Order of two Bloch levels at X in a simple cubic lattice with space group Pm3̄m

A particle in the infinite continuum has H = −∇² + V, with

V = −0.8 C₁ + 0.8 C₂
C₁ = cos x + cos y + cos z
C₂ = cos 2x cos y + cos 2x cos z + cyclic

Lengths are in units of a/2π and energies of (2πħ/a)²/2m, for a cube of side a. Reciprocal vectors G = (h, j, l) have integer entries, and |G|² = h² + j² + l².

At Bloch vector k = (1/2, 0, 0), sector A is even under (x, y, z) → (−x, y, z), (x, −z, −y) and (x, −y, z). Sector B is even under (x, −z, −y) and (x, −y, z), and odd under (−x, y, z). Bound their lowest levels, E_A and E_B, and Δ = E_B − E_A. “+ cyclic” adds the two images, under x → y → z → x, of all the terms before it in its sum.

Bounds are rounded outwards (lower ones down, upper ones up), and each term in a sum's upper bound is rounded up. Percentages and bounds on Δ come from the printed numbers.

Term by term V ≥ −(0.8×3 + 0.8×6) = −7.2, and subdividing the cell proves V ≥ v = −2.57.

Sector A has symmetrized waves of kinetic energy 0.25, 1.25, 2.25, …, of which eight are needed.

function | kinetic energy t | mean square
f₁ = cos(x/2) | 0.25 | 1/2
f₂ = cos(x/2) cos y + cos(x/2) cos z | 1.25 | 1/2
f₃ = cos(3x/2) | 2.25 | 1/2
f₄ = cos(3x/2) cos y + cos(3x/2) cos z | 3.25 | 1/2
f₅ = cos(x/2) cos 2y + cos(x/2) cos 2z | 4.25 | 1/2
f₆ = cos(x/2) cos 2y cos z + cos(x/2) cos y cos 2z | 5.25 | 1/4
f₇ = cos(3x/2) cos 2y + cos(3x/2) cos 2z | 6.25 | 1/2
f₈ = cos(5x/2) cos y + cos(5x/2) cos z | 7.25 | 1/2

C₁f₁ = (1/2) f₁ + f₂ + (1/2) f₃
C₂f₁ = (1/2) f₄ + (1/2) f₅ + f₆ + (1/2) f₇ + (1/2) f₈
Vf₁ = −0.4 f₁ − 0.8 f₂ − 0.4 f₃ + 0.4 f₄ + 0.4 f₅ + 0.8 f₆ + 0.4 f₇ + 0.4 f₈

So f₁ has energy θ = 0.25 − 0.4 = −0.15, and squared couplings (after normalization) w₂ = 0.8² = 0.64, w₃ = 0.4² = 0.16, w₄ = 0.4² = 0.16, w₅ = 0.4² = 0.16, w₆ = 0.8²/2 = 0.32, w₇ = 0.4² = 0.16 and w₈ = 0.4² = 0.16. W = V − v is nonnegative with mean 2.17 in f₁, so Cauchy–Schwarz gives W ≥ |Wf₁⟩⟨Wf₁|/⟨f₁, Wf₁⟩ (Aronszajn). This rank-one term lifts the lowest level of −∇² + v from −2.32 to at least E, for any E between that and the next level, −1.32, at which Σ w/(t + v − E) ≤ 2.17²/(E + 2.32) − 2.17. At E = −1.52 the left side is 0.64/0.2 + 0.16/1.2 + 0.16/2.2 + 0.16/3.2 + 0.32/4.2 + 0.16/5.2 + 0.16/6.2 ≤ 3.200 + 0.134 + 0.073 + 0.050 + 0.077 + 0.031 + 0.026 = 3.591 and the right is at least 3.716, so E_A ≥ −1.52. V averages −0.2 in f₂, so f₁ + u f₂ has energy (−0.15 − 1.6 u + 1.05 u²)/(1 + u²), and u = 0.5 gives E_A ≤ −0.55.

Sector B starts at t = 0.25, 1.25, 2.25, …, of which eight are needed.

function | t | mean square
g₁ = sin(x/2) | 0.25 | 1/2
g₂ = sin(x/2) cos y + sin(x/2) cos z | 1.25 | 1/2
g₃ = sin(3x/2) | 2.25 | 1/2
g₄ = sin(3x/2) cos y + sin(3x/2) cos z | 3.25 | 1/2
g₅ = sin(x/2) cos 2y + sin(x/2) cos 2z | 4.25 | 1/2
g₆ = sin(x/2) cos 2y cos z + sin(x/2) cos y cos 2z | 5.25 | 1/4
g₇ = sin(3x/2) cos 2y + sin(3x/2) cos 2z | 6.25 | 1/2
g₈ = sin(5x/2) cos y + sin(5x/2) cos z | 7.25 | 1/2

C₁g₁ = −(1/2) g₁ + g₂ + (1/2) g₃
C₂g₁ = −(1/2) g₄ − (1/2) g₅ + g₆ + (1/2) g₇ + (1/2) g₈
Vg₁ = 0.4 g₁ − 0.8 g₂ − 0.4 g₃ − 0.4 g₄ − 0.4 g₅ + 0.8 g₆ + 0.4 g₇ + 0.4 g₈

Here θ = 0.25 + 0.4 = 0.65, and w₂ = 0.8² = 0.64, w₃ = 0.4² = 0.16, w₄ = 0.4² = 0.16, w₅ = 0.4² = 0.16, w₆ = 0.8²/2 = 0.32, w₇ = 0.4² = 0.16 and w₈ = 0.4² = 0.16. Now W has mean 2.97, and E = −1.42 lies between −2.32 and −1.32. The sum is 0.64/0.1 + 0.16/1.1 + 0.16/2.1 + 0.16/3.1 + 0.32/4.1 + 0.16/5.1 + 0.16/6.1 ≤ 6.400 + 0.146 + 0.077 + 0.052 + 0.079 + 0.032 + 0.027 = 6.813, against 2.97²/0.9 − 2.97 ≥ 6.831, so E_B ≥ −1.42. V averages 0.2 in g₂, so g₁ + u g₂ has energy (0.65 − 1.6 u + 1.45 u²)/(1 + u²), and u = 0.62 gives E_B ≤ 0.16.

So far −0.87 ≤ Δ ≤ 1.68, which leaves the order open. Now let P project on a sector's n functions of least kinetic energy, listed above or not. Ritz's upper bound ignores the rest. Schur's lower bound keeps the couplings to them, but lowers V to −2.57 among them. Aronszajn's lowers W = V + 2.57 ≥ 0 to WP(PWP)⁻¹PW, and also bounds the second level, which Temple's inequality needs.

sector | n | Ritz (upper) | Schur | Aronszajn | Temple | (upper − best lower)/splitting | time
A | 1 | −0.15 | −1.81 | −1.52 | no bound | 263% | 4 ms
A | 4 | −0.57 | −0.89 | −0.84 | −1.58 | 52% | 5 ms
A | 10 | −0.722 | −0.774 | −0.768 | −0.913 | 8.8% | 5 ms
A | 22 | −0.7560 | −0.7581 | −0.7580 | −0.7738 | 0.38% | 6 ms
A | 50 | −0.757727 | −0.757742 | −0.757741 | −0.757935 | 0.0027% | 10 ms
A | 113 | −0.75773999 | −0.75774002 | −0.75774002 | −0.75774031 | 5.8×10⁻⁶% | 29 ms
B | 1 | 0.65 | −1.66 | −1.42 | no bound | 398% | 4 ms
B | 4 | 0.00 | −0.55 | −0.41 | −1.13 | 79% | 4 ms
B | 10 | −0.190 | −0.257 | −0.252 | −0.435 | 12% | 5 ms
B | 22 | −0.2348 | −0.2383 | −0.2381 | −0.2586 | 0.63% | 7 ms
B | 50 | −0.237661 | −0.237697 | −0.237696 | −0.238155 | 0.0067% | 11 ms
B | 113 | −0.23769292 | −0.23769296 | −0.23769297 | −0.23769379 | 7.7×10⁻⁶% | 29 ms

Hence 0.52004703 ≤ Δ ≤ 0.52004710, and A is lower. Among all the levels at this k (uncertified), E_A is band 1 and E_B is band 2.

First-order perturbation theory gives Δ = 0.8. Second order gives −0.15 − 0.64/1 − 0.16/2 − 0.16/3 − 0.16/4 − 0.32/5 − 0.16/6 − 0.16/7 ≈ −1.0769 for A, which is provably too low, by about 61% of |Δ|. For B it gives 0.65 − 0.64/1 − 0.16/2 − 0.16/3 − 0.16/4 − 0.32/5 − 0.16/6 − 0.16/7 ≈ −0.2769, which is provably too low, by about 7.5% of |Δ|.

Against E_A ≈ −0.7577, at n = 10 the Ritz value, −0.7220, is 0.0357 too high and the Schur bound, −0.7733, is 0.0156 too low. The omitted part of the state has mean kinetic energy 8.0 and mean potential −0.1 (uncertified), where the bound assumes −2.57. Giving every omitted function the least of their kinetic energies, 7.25, makes the Schur bound −0.7807, which multiplies its error by 1.5. Using the floor −7.2 instead makes the Schur bound −0.9856, which multiplies its error by 15.